The saturation field of the Hubbard model with exchange on the diamond chain

Spin-½ electrons move on an infinite one-dimensional lattice with sites A, B and C in each cell. Each cell's bonds, with the far end's cell offset in brackets, are A–B, A–C, B–A(1), C–A(1). Coordination numbers are 4 for A, and 2 for B and C.

  H = Σ_bonds [−t T_ij + J S_i·S_j] + Σ_sites (U/2) q_i²,

with T_ij = Σ_σ (c†_iσ c_jσ + h.c.), q_i = n_i − 1 and S_i the spin at i. Here t = 1, J = 0.5 and U = 6. There is n = 1 electron per site. A field adds −ω times the total Sᶻ. What is the least ω = ω_c at which the state with all spins up is a ground state?

Bounds are rounded outwards (lower ones down, upper ones up), and Lanczos's values of Δ up. Percentages come from the printed bounds.

A lower bound on ω_c. The polarized state cannot hop, and is an eigenstate of H with energy 1/6 per site. If one flipped spin changes H by Δ, a dilute gas of them wins for ω < −Δ. Apply 2 S⁻_A − S⁻_B − S⁻_C, summed over the cells R with phase exp(ikR) at k = 0. Lanczos's recursion from this state has the diagonal elements −1.5, 5.375, 16/3, 2959/582, ≈5.4567 and squared couplings 12, 12, 97/18, 99264/9409. Numbers marked ≈ are rounded from exact fractions, which the later steps use. Two vectors give Δ = 1.9375 − √(3025/256 + 12) ≤ −2.9427, and further ones −3.1795, −3.2011 and −3.2052.
A larger basis has every configuration, up to translation, that H reaches in a few steps from a flip within one site. With 113 of them, the lowest Δ is about −3.206 at k = 0, −3.162 at π/6, −3.032 at π/3, −2.827 at π/2, −2.565 at 2π/3, −2.293 at 5π/6 and −2.150 at π. At k = 0 the proved bounds are:
steps | configurations | ω_c is at least
1 | 11 | 2.9427
2 | 23 | 3.1797
3 | 31 | 3.2020
4 | 41 | 3.2052
6 | 59 | 3.2057
9 | 85 | 3.2058
Going on to 113 configurations adds nothing at this precision.
The flip can also fall apart. A hole at k = 0 changes H by at most −0.2061, and a distant down electron at k = 0 by at most −0.2061, so ω_c ≥ 0.4122, which is no better.

An upper bound. Spread the terms of one cell of H − ωSᶻ over equivalent places in a cluster operator h. The whole is then a positive sum of symmetric copies of h, so if all spins up is lowest in each, it is an exact ground state. The table has the least ω for which this was proved, with each type of term's total shared equally and with the shares optimized. The equivalent sites are B ~ C. Sites are named by position, so B1 is site B of cell 1.
row | sites | bonds | equal weights | optimized | excess over 3.2058 | seconds
(a) | A0 B0 | 1 | 4.613 | 4.613 | 44% | <0.1
(b) | A0 B0 C0 | 2 | 4.204 | 4.204 | 31% | <0.1
(c) | A0 B0 A1 | 2 | 3.887 | 3.887 | 21% | <0.1
(d) | A0 B0 C0 A1 | 4 | 3.674 | 3.674 | 15% | <0.1
(e) | A0 B0 C0 A1 B1 | 5 | 3.948 | 3.506 | 9.4% | 0.3
(f) | A0 B0 C0 A1 B1 C1 | 6 | 4.163 | 3.371 | 5.2% | 1
(g) | A0 B0 C0 A1 B1 C1 A2 | 8 | 4.088 | 3.271 | 2.0% | 3

Row (a), with sites numbered from 1 as listed, has bonds 12. At ω = 4.62, take
  h = −4 T_12 + 2 S_1·S_2 + 3 q_1² + 6 q_2² − 4.62 Sᶻ_1 − 9.24 Sᶻ_2.
All spins up has −6.43. With Sᶻ lower by ½, 1, 3/2, … the lowest levels exceed that by about 2.66, 0.009, 10.38, 13.86. So ω_c ≤ 4.62. The table's 4.613 has a separate certificate, not shown, with less rounded coefficients.

Row (b) has bonds 12 13. At ω = 4.21, take
  h = −4(T_12 + T_13)/2 + 2(S_1·S_2 + S_1·S_3)/2 + 3 q_1² + 6(q_2² + q_3²)/2 − 4.21 Sᶻ_1 − 8.42(Sᶻ_2 + Sᶻ_3)/2.
All spins up has −5.815. The levels exceed that by about 1.90, 0.007, 4.12, 4.22, 10.32, 12.63. So ω_c ≤ 4.21. The table's 4.204 has a separate certificate.

Row (e) has bonds 12 13 24 34 45. At ω = 3.51, take
  h = −1.039(T_12 + T_13)/2 − 2.325(T_24 + T_34)/2 − 0.636 T_45 + 1.705(S_1·S_2 + S_1·S_3)/2 + 0.737(S_2·S_4 + S_3·S_4)/2 − 0.442 S_4·S_5 − 0.31 q_1² + 3.31 q_4² + 5.165(q_2² + q_3²)/2 + 0.835 q_5² − 1.803 Sᶻ_1 − 1.707 Sᶻ_4 − 7.045(Sᶻ_2 + Sᶻ_3)/2 + 0.025 Sᶻ_5.
All spins up has −4.765. The levels exceed that by about 0.002, 0.003, 0.005, 0.02, 0.42, 0.97, 4.28, 5.31, 8.59, 10.53. So ω_c ≤ 3.51. The table's 3.506 has a separate certificate.

Row (f) has bonds 12 13 24 34 45 46. At ω = 3.38, take
  h = −0.985(T_12 + T_13)/2 − 1.905(T_24 + T_34)/2 − 1.11(T_45 + T_46)/2 + 4.009(S_1·S_2 + S_1·S_3)/2 − 1.318(S_2·S_4 + S_3·S_4)/2 − 0.691(S_4·S_5 + S_4·S_6)/2 − 0.572 q_1² + 3.572 q_4² + 4.41(q_2² + q_3²)/2 + 1.59(q_5² + q_6²)/2 − 3.476 Sᶻ_1 + 0.096 Sᶻ_4 − 6.765(Sᶻ_2 + Sᶻ_3)/2 + 0.005(Sᶻ_5 + Sᶻ_6)/2.
All spins up has −4.57. The levels exceed that by about 0.003, 0.005, 0.01, 0.009, 0.03, 0.01, 0.08, 0.16, 3.19, 3.35, 6.68, 10.14. So ω_c ≤ 3.38. The table's 3.371 has a separate certificate.

Row (g) is best, and equal weights reach only 3.674. Result: 3.2058 ≤ ω_c ≤ 3.271. So no larger complex can lie more than 0.0652 per flip below the best of the trial states. The upper bound comes from row (g), by a separate certificate that is not shown.